Testing a 2-RDM bound against second-order perturbation theory: 8 electrons in 6 orbitals of the anion [CH-]=NN=N

The anion CH₂N₃⁻ (SMILES [CH-]=NN=N, with its heavy atoms numbered from the left). Bond lengths in Å: C–N2 1.25; N2–N3 1.24; N3–N4 1.30. We keep 8 electrons in 6 localized RHF/6-31G* orbitals, and freeze the other 22. Filled in the mean field: 1 = sp(N3), 2 = π(C–N2), 3 = π(N3–N4), 4 = sp(C). Empty: 5 = π*(N2–N3–N4), 6 = π*(C–N2).

H = Σ h_pq E_pq + ½ Σ (pq|rs)(E_pq E_rs − δ_qr E_ps), where E_pq = a_p†a_q + b_p†b_q, and a and b annihilate up and down electrons. Our bounds are for this finite model, defined by these rounded integrals, with h_pq = h_qp, (pq|rs) = (qp|rs) = (rs|pq) and all others zero. Repulsion integrals under 6 were replaced by their mean field. All energies are in millihartree.
h11 = −2891, h22 = −2564, h33 = −2320, h44 = −2266, h55 = −2396, h66 = −2161, h12 = −106, h13 = 4, h16 = −45, h23 = −28, h24 = 5, h25 = 18, h26 = 122, h34 = −108, h35 = 296, h45 = 90, h56 = −3
(11|11) = 763, (11|22) = 295, (11|33) = 385, (11|44) = 203, (11|55) = 512, (11|66) = 269, (22|22) = 537, (22|33) = 231, (22|44) = 363, (22|55) = 348, (22|66) = 486, (33|33) = 540, (33|44) = 168, (33|55) = 438, (33|66) = 207, (44|44) = 613, (44|55) = 233, (44|66) = 465, (55|55) = 523, (55|66) = 308, (66|66) = 529
(12|12) = 6, (13|13) = 15, (15|15) = 47, (16|16) = 21, (24|24) = 18, (25|25) = 8, (26|26) = 132, (35|35) = 113, (45|45) = 23, (46|46) = 54, (56|56) = 7
(11|12) = 18, (11|16) = 86, (11|23) = 8, (11|25) = −13, (11|26) = −60, (11|34) = 27, (11|35) = −112, (11|45) = −57, (22|12) = 9, (22|16) = −27, (22|25) = 15, (22|26) = −79, (22|34) = 10, (22|35) = −55, (22|45) = 7, (22|56) = −6, (33|12) = 9, (33|16) = 30, (33|25) = −10, (33|26) = −42, (33|35) = 73, (33|45) = −45, (44|12) = −17, (44|16) = −38, (44|25) = 6, (44|26) = 94, (44|35) = −30, (44|45) = 73, (55|12) = 18, (55|15) = −6, (55|16) = 37, (55|25) = −6, (55|26) = −78, (55|34) = 17, (55|35) = −54, (55|45) = −49, (66|16) = −37, (66|25) = 11, (66|26) = 12, (66|35) = −48, (66|45) = 32
(12|26) = −21, (12|45) = −6, (13|15) = −25, (14|15) = −9, (14|46) = −8, (15|56) = 6, (16|26) = −12, (16|35) = −11, (16|45) = −14, (24|46) = 29, (26|34) = −6, (26|35) = 16, (26|45) = 28, (34|35) = −18, (35|45) = 6, (46|56) = 6

To see why a bound on the energy E of the lowest singlet is loose, we weaken the correlation. Let F = Σ ε_p n_p, where ε is the diagonal of the Fock matrix, and replace H by F + λ(H − F). Does the bound get the energy right to second order in λ, and which conditions make it do so? The variational 2-RDM (two-electron reduced density matrix) lower bound, or bootstrap, is a semidefinite program. Its unknowns are the one- and two-body moments (expectation values), and it minimizes ⟨H⟩ under conditions that the true state meets. The moments that it finds, the minimizer, need not be those of any state. They can be taken real, and averaged over spin rotations. We start with the sum rules ⟨N⟩ = 8, ⟨E_pq N⟩ = 8⟨E_pq⟩ and ⟨S²⟩ = 0, and with ⟨O†O⟩ ≥ 0 for every O that removes two electrons (the P condition), adds two (Q) or moves one (G). At each step we try further conditions, shortlist them by their results, and from that list keep the cheapest that gains at least half as much as the best, as λ → 0 when we aim at weak coupling and otherwise at λ = 1. But if we aim at weak coupling and some get the second order right, we keep the cheapest of those.

For orbital 1, say, α1 = a1†a1, β1 = b1†b1, α1′ = 1 − α1, n1 = E11, m1 = 2 − n1, S1 is its spin, and z1, s1 and d1 project on zero, single and double occupation. A configuration lists the number of electrons in each orbital. The upper bound comes from a trial state, here the lowest singlet eigenvector, at −11172.772. Its main configurations, with their weights rounded down, are 222200 94.6%, 202202 2.0%, 220220 1.4%, 222002 0.36%, 212111 0.33%, 212201 0.18%. Numbers are computed in floating point unless they are called proved. Proved bounds are rounded outwards. Unproved energies and gains can be off by 1 in their last digit, as we round them so that they add up. Working uses the printed numbers, an expectation value given without working uses the unrounded moments, and a 0 may be a small number rounded.

The ε_p = h_pp + Σ_i [2(pp|ii) − (pi|pi)], summed over filled i, are −383, −273, −227, −203, 475 and 486. The mean-field determinant has ⟨H⟩ = −11127.
Second-order perturbation theory lowers the energy by λ² times the sum over excitations of a squared matrix element divided by the rise in F. That is 132²/1518 ≈ 11.48 for 22→66, 113²/1404 ≈ 9.09 for 33→55, 4·28²/1437 ≈ 2.18 for 24→56, 54²/1378 ≈ 2.12 for 44→66, 47²/1716 ≈ 1.29 for 11→55, 4·16²/1461 ≈ 0.70 for 23→56, 4·14²/1547 ≈ 0.51 for 14→56, 23²/1356 ≈ 0.39 for 44→55 and 0.85 for the rest, which add up to 28.61.

At λ = 1, ½ and ¼, the lowest singlet's energy less the determinant's, divided by λ², is −45.772, −34.797 and −31.325. The gaps that P, Q and G leave, divided by λ², are 1.902, 0.775 and 0.726. Their limit as λ → 0 comes from another semidefinite program, for the first- and second-order changes in the moments, and is 0.788. It isn't zero, so P, Q and G get even the second-order energy wrong.

Step 1. We aim at weak coupling, and look at λ = ¼, with the lowest eigenvector there as the trial state. We show a few of the moments, rounded, in units of 10⁻⁶. We mostly pick ones that differ a lot from the trial state's, or that a test below depends on.
moment | meaning | trial state | minimizer
z1 | sp(N3) empty | 65 | 77
m3m4 | holes in π(N3–N4) times holes in sp(C) | 3 | 239
m3n6 | holes in π(N3–N4) times electrons in π*(C–N2) | 47 | 319
n5n6 | electrons in π*(N2–N3–N4) times electrons in π*(C–N2) | 184 | 638
S1·S6 | spin correlation of sp(N3) and π*(C–N2) | −31 | −41
E54² | a pair from sp(C) to π*(N2–N3–N4) | −7943 | −11501
E62² | a pair from π(C–N2) to π*(C–N2) | −48179 | −48659
Against the trial state, the minimizer changes the terms of H that move no electrons by +0.046. Among the others, it saves most on moving a pair from sp(C) to π*(N2–N3–N4) (−0.020), then a pair from π(C–N2) to π*(C–N2) (−0.016), then two electrons from sp(N3) and π(N3–N4) to π*(N2–N3–N4) and π*(C–N2) (−0.012).
With K = n5 + n6 electrons excited, ⟨K(K − 1)⟩/⟨K⟩ would be 1 for double excitations alone. It is 1.00 in the trial state and 1.32 in the minimizer, whose excitations come in larger bunches.

To leading order, a double excitation's probability is the square of its amplitude, the moment that moves two electrons from given filled to given empty spin orbitals. So the sum of those squares, divided by half the number of excited electrons, should be at most 1 to that order. It is 0.996 in the trial state and 1.025 in the minimizer, which gets more amplitude than it pays for in excited electrons.

To find the numbered tests, we scan thousands of simple inequalities at the minimizer, and pick a few that it breaks, favouring short ones with a large estimated gain.

(1) The spin of sp(N3) can't pair fully with sp(C) and π*(C–N2) at once. They have spin j ≤ 1, and its product with a spin ½ is at least −(j + 1)/2. So S1·(S4 + S6) ≥ −s1.
⟨s1 + S1·S4 + S1·S6⟩ = 37 + (−3) + (−41) = −7, which is impossible. The trial state gives 20.9.

(2) W = 3 S1·S6 − S1·S2 vanishes unless sp(N3) has an unpaired electron. If only orbital 6 has one too, W ≥ −9/4, and if only 2 has, W ≥ −¼. If both have, W is ½ in the quartet and −½ ± ½√13 in the doublets. So, rounding down, W ≥ −(19/8) s1.
⟨(19/8) s1 + 3 S1·S6 − S1·S2⟩ = (19/8)(37) + 3(−41) − 17 ≈ −52, which is impossible. The trial state gives 40.

Erdahl's T1 condition is ⟨O†O + OO†⟩ ≥ 0 for any sum O of products of three annihilators. The three-body terms cancel. T2 is like T1, but for products of a creator followed by two annihilators. T2′ extends T2 by letting each of its two squares add its own single annihilators, on any of the same orbitals, to O. Braces limit O to some orbitals. Three sets in braces give the orbitals for each of O's three factors. Doublet or quartet limits O to that spin. We can ask that a few orbitals have a positive reduced density matrix, with only the electron numbers and spins that the other orbitals can complete. Its higher moments are new unknowns, shared with any other condition on those orbitals.
A condition's cost is its number of Lagrange multipliers: one for an equation or inequality, and r(r + 1)/2 for each spin block with r rows, which makes 2034 for P, Q and G.
Several candidates are chosen in advance, with each factor on all the filled or all the empty orbitals. They include two blocks of T2′ that we already expect, together, to get the second order right. To search for good orbitals for another condition, we estimate the gains of many choices at the λ that we look at, solve with up to three of the most promising, and list the best at that λ. Other candidates may just take the orbitals of a numbered test. In all we solve with 19 conditions, and list 13.
condition | cost | gap/λ² at 1 | at ½ | at ¼ | as λ → 0
density matrix of {1,4,6} | 91 | 1.875 | 0.714 | 0.678 | 0.745
density matrix of {1,2,6} | 91 | 1.702 | 0.580 | 0.499 | 0.573
T1 on {1,2,3,4}{5,6}{5,6} | 146 | 1.902 | 0.775 | 0.726 | 0.788
density matrices of {1,2,3}, {1,2,4}, {1,2,5} and {1,2,6} | 364 | 1.571 | 0.439 | 0.365 | 0.445
T2′ on {1,2,3,4}†{5,6}{5,6} | 416 | 1.788 | 0.438 | 0.181 | 0.005
T2 on {5,6}†{1,2,3,4}{1,2,3,4} | 606 | 1.902 | 0.775 | 0.726 | 0.788
T2′ on {5,6}†{1,2,3,4}{1,2,3,4} | 1068 | 1.878 | 0.526 | 0.250 | 0.073
quartet T2 on {1,2,4,5,6} | 1275 | 1.132 | 0.210 | 0.126 | 0.109
T2 on {1,2,4}†{5,6}{1,2,3,4} | 1476 | 1.610 | 0.366 | 0.237 | 0.198
T2′ on {1,2,3,4}†{5,6}{5,6} plus T2′ on {5,6}†{1,2,3,4}{1,2,3,4} | 1484 | 1.785 | 0.437 | 0.181 | 0.000
T2′ on {1,2,3,4,6}†{5,6}{1,5,6} | 1498 | 1.671 | 0.365 | 0.137 | 0.003
doublet T1 | 2485 | 1.251 | 0.424 | 0.318 | 0.316
T2 on {1,2,3,4}†{1,2,3,4}{5,6} | 2608 | 1.580 | 0.346 | 0.204 | 0.154
The cheapest that gets the second order right, to these digits, is T2′ on {1,2,3,4}†{5,6}{5,6} plus T2′ on {5,6}†{1,2,3,4}{1,2,3,4}. We keep T2′ on {1,2,3,4}†{5,6}{5,6} plus T2′ on {5,6}†{1,2,3,4}{1,2,3,4}.

Step 2. We aim at full strength, and look at λ = 1. The unit is now 10⁻⁵.
moment | meaning | trial state | minimizer
m2n5 | holes in π(C–N2) times electrons in π*(N2–N3–N4) | 663 | 2611
m2n6 | holes in π(C–N2) times electrons in π*(C–N2) | 9084 | 9695
n5n6 | electrons in π*(N2–N3–N4) times electrons in π*(C–N2) | 894 | 3459
S1·S6 | spin correlation of sp(N3) and π*(C–N2) | −174 | −346
E62 | an electron from π(C–N2) to π*(C–N2) | 5653 | 5756
Against the trial state, the minimizer changes the terms of H that move no electrons by +3.44. Among the others, it saves most on moving an electron from π(C–N2) to π*(C–N2) (−0.90), then two electrons from sp(N3) and sp(C) to π*(N2–N3–N4) and π*(C–N2) (−0.83), then a pair from π(C–N2) to π*(C–N2) (−0.81).
⟨K(K − 1)⟩/⟨K⟩ is 1.39, against 1.00 in the trial state.

(3) This tests the amplitude for moving an electron from sp(N3) to π(C–N2) with the T2 operators u = b1†a1a6, v = b1†a1a2 and w = b2†a1a6, writing (u,v) for ⟨u†v + vu†⟩.
(u,u) = ⟨α1β1′α6 + α1′β1α6′⟩ = ⟨½ m1 − z1 + ⅔ S1·S6⟩ = ½(891) − 221 + ⅔(−346) ≈ −6.2, which is already impossible
(v,v) = ⟨α1β1′α2 + α1′β1α2′⟩ = ⟨½ m1 − z1 + ⅔ S1·S2⟩ = ½(891) − 221 + ⅔(−16) ≈ 214
(w,w) = ⟨α1β2′α6 + α1′β2α6′⟩ = ⟨½ m1 − ¼ m1m2 − ¼ m1n6 + ¼ m2n6 + ⅓ S1·S2 + ⅓ S1·S6 + ⅓ S2·S6⟩ = ½(891) − ¼(570) − ¼(1290) + ¼(9695) + ⅓(−16) + ⅓(−346) + ⅓(−488) ≈ 2121
(u,v) = ⟨−a6†a2α1′ + a6†a2β1′⟩ = ⟨⅙ E62m1 − ⅓ E61E12⟩ = ⅙(57) − ⅓(−98) ≈ 42
(u,w) = ⟨b2†b1α1′ − b2†b1α6⟩ = ⟨½ E21m1 − ⅓ E21n6 − ⅙ E61E26⟩ = ½(60) − ⅓(1689) − ⅙(−1551) = −274.5
(v,w) = ⟨−a6†b1†b2a2⟩ = ⟨−½ E12E62⟩ = −½(−448) = 224
For O = 7u − 2v + w, (O,O) = 49(−6.2) + 4(214) + 2121 − 28(42) + 14(−274.5) − 4(224) ≈ −3242, which is impossible. The trial state gives 842.

(4) An odd number of electrons in π(C–N2) and π*(C–N2) leaves a net spin. With Y = m2 − n6 + 1 and T = 2 S1 + S2 + S6, Y + 2Tz is odd, so its square is at least 1, and averaging over rotations gives 3Y² + 4T² ≥ 3.
⟨Y²⟩ = ⟨1 + 3 m2 − n6 + 2 z2 + 2 d6 − 2 m2n6⟩ = 100000 + 3(5179) − 6401 + 2(2236) + 2(2610) − 2(9695) = 99438
⟨T²⟩ = ⟨3 s1 + ¾ s2 + ¾ s6 + 4 S1·S2 + 4 S1·S6 + 2 S2·S6⟩ = 3(449) + ¾(707) + ¾(1181) + 4(−16) + 4(−346) + 2(−488) = 339
⟨3Y² + 4T² − 3⟩ = 3(99438) + 4(339) − 300000 = −330, which is impossible. The trial state gives 229.

We solve with 8 conditions, and list 6.
condition | cost | gap/λ² at 1 | at ½ | at ¼ | as λ → 0
(3) with any coefficients | 6 | 1.730 | 0.432 | 0.179 | 0.000
(4) for every choice of orbitals | 60 | 1.778 | 0.437 | 0.181 | 0.000
T1 on {1,2,3,4}{5,6}{5,6} | 146 | 1.785 | 0.437 | 0.181 | 0.000
quartet T1 | 210 | 1.785 | 0.437 | 0.181 | 0.000
T1 on {1,2,3,4}{1,2,3,4}{5,6} | 606 | 1.784 | 0.436 | 0.181 | 0.000
quartet T2 on {1,2,4,5,6} | 1275 | 1.112 | 0.185 | 0.070 | 0.000
We keep quartet T2 on {1,2,4,5,6}.

Step 3. We aim at full strength, and look at λ = 1. The unit is now 10⁻⁴.
moment | meaning | trial state | minimizer
m2m3 | holes in π(C–N2) times holes in π(N3–N4) | 27 | 115
m2n5 | holes in π(C–N2) times electrons in π*(N2–N3–N4) | 66 | 180
n5n6 | electrons in π*(N2–N3–N4) times electrons in π*(C–N2) | 89 | 241
E62² | a pair from π(C–N2) to π*(C–N2) | −2826 | −2865
E62E54 | electrons from π(C–N2) to π*(C–N2) and from sp(C) to π*(N2–N3–N4) | −1131 | −1240
Against the trial state, the minimizer changes the terms of H that move no electrons by +2.12. Among the others, it saves most on moving two electrons from π(C–N2) and sp(C) to π*(N2–N3–N4) and π*(C–N2) (−0.61), then a pair from π(C–N2) to π*(C–N2) (−0.51), then an electron from π(C–N2) to π*(C–N2) (−0.47).
⟨K(K − 1)⟩/⟨K⟩ is 1.23, against 1.00 in the trial state.

condition | cost | gap/λ² at 1 | at ½ | at ¼ | as λ → 0
T1 on {1,2,3,4}{1,2,3,4}{5,6} | 606 | 1.112 | 0.185 | 0.070 | 0.000
doublet T1 | 2485 | 0.848 | 0.118 | 0.031 | 0.000
T2 on {1,2,3,4}†{1,2,3,4}{5,6} | 2608 | 1.101 | 0.171 | 0.064 | 0.000
all of T1 | 2695 | 0.848 | 0.118 | 0.031 | 0.000
T2 on {1,2,3,4,5,6}†{2,3,5}{3,5,6} | 4236 | 1.074 | 0.184 | 0.070 | 0.000
We keep doublet T1.

Step 4. We aim at full strength, and look at λ = 1.
moment | meaning | trial state | minimizer
m2n5 | holes in π(C–N2) times electrons in π*(N2–N3–N4) | 66 | 152
m3n6 | holes in π(N3–N4) times electrons in π*(C–N2) | 33 | 107
n5n6 | electrons in π*(N2–N3–N4) times electrons in π*(C–N2) | 89 | 207
E62² | a pair from π(C–N2) to π*(C–N2) | −2826 | −2859
E62E54 | electrons from π(C–N2) to π*(C–N2) and from sp(C) to π*(N2–N3–N4) | −1131 | −1220
Against the trial state, the minimizer changes the terms of H that move no electrons by +1.88. Among the others, it saves most on moving two electrons from π(C–N2) and sp(C) to π*(N2–N3–N4) and π*(C–N2) (−0.49), then a pair from π(C–N2) to π*(C–N2) (−0.42), then an electron from π(C–N2) to π*(C–N2) (−0.41).
⟨K(K − 1)⟩/⟨K⟩ is 1.20, against 1.00 in the trial state.

condition | cost | gap/λ² at 1 | at ½ | at ¼ | as λ → 0
T1 on {1,2,3,4}{5,6}{5,6} | 146 | 0.848 | 0.118 | 0.031 | 0.000
T1 on {1,2,3,4}{1,2,3,4}{5,6} | 606 | 0.848 | 0.118 | 0.031 | 0.000
density matrices of {1,2,3,6} and {1,2,4,6} | 1014 | 0.631 | 0.083 | 0.018 | 0.000
T2 on {1,2,3,4}†{1,2,3,4}{5,6} | 2608 | 0.847 | 0.117 | 0.031 | 0.000
T2 on {1,2,3,5,6}†{1,2,3,5}{1,2,3,5,6} | 8535 | 0.721 | 0.101 | 0.024 | 0.000
We keep the density matrices of {1,2,3,6} and {1,2,4,6}.

At λ = 1 the gap is now 0.631, and the error in the second-order energy has gone from 0.788 to 0.000. Leaving out each addition in turn would lose 0.002, 0.077, 0.082 and 0.217 at λ = 1. For comparison, P, Q and G would leave 1.251 with all of T1 at a cost of 2695, or 0.065 with all of T2′ at a cost of 30201.

For the conditions that we kept, the Lagrange multipliers write H as a constant plus terms with nonnegative expectation values (a sum-of-squares certificate, too long to print). Rounding them and the trial state, checking in exact arithmetic and rounding the result outwards proves −11173.404 ≤ E ≤ −11172.772.
Evaluating the certificate in the trial state shows where the remaining gap is, rounded so as to add up: 0.098 in Q, 0.346 in G, 0.009 in T2′ on {1,2,3,4}†{5,6}{5,6} plus T2′ on {5,6}†{1,2,3,4}{1,2,3,4}, 0.062 in quartet T2 on {1,2,4,5,6}, 0.066 in doublet T1 and 0.050 in the density matrices of {1,2,3,6} and {1,2,4,6}. The other condition has under 0.001.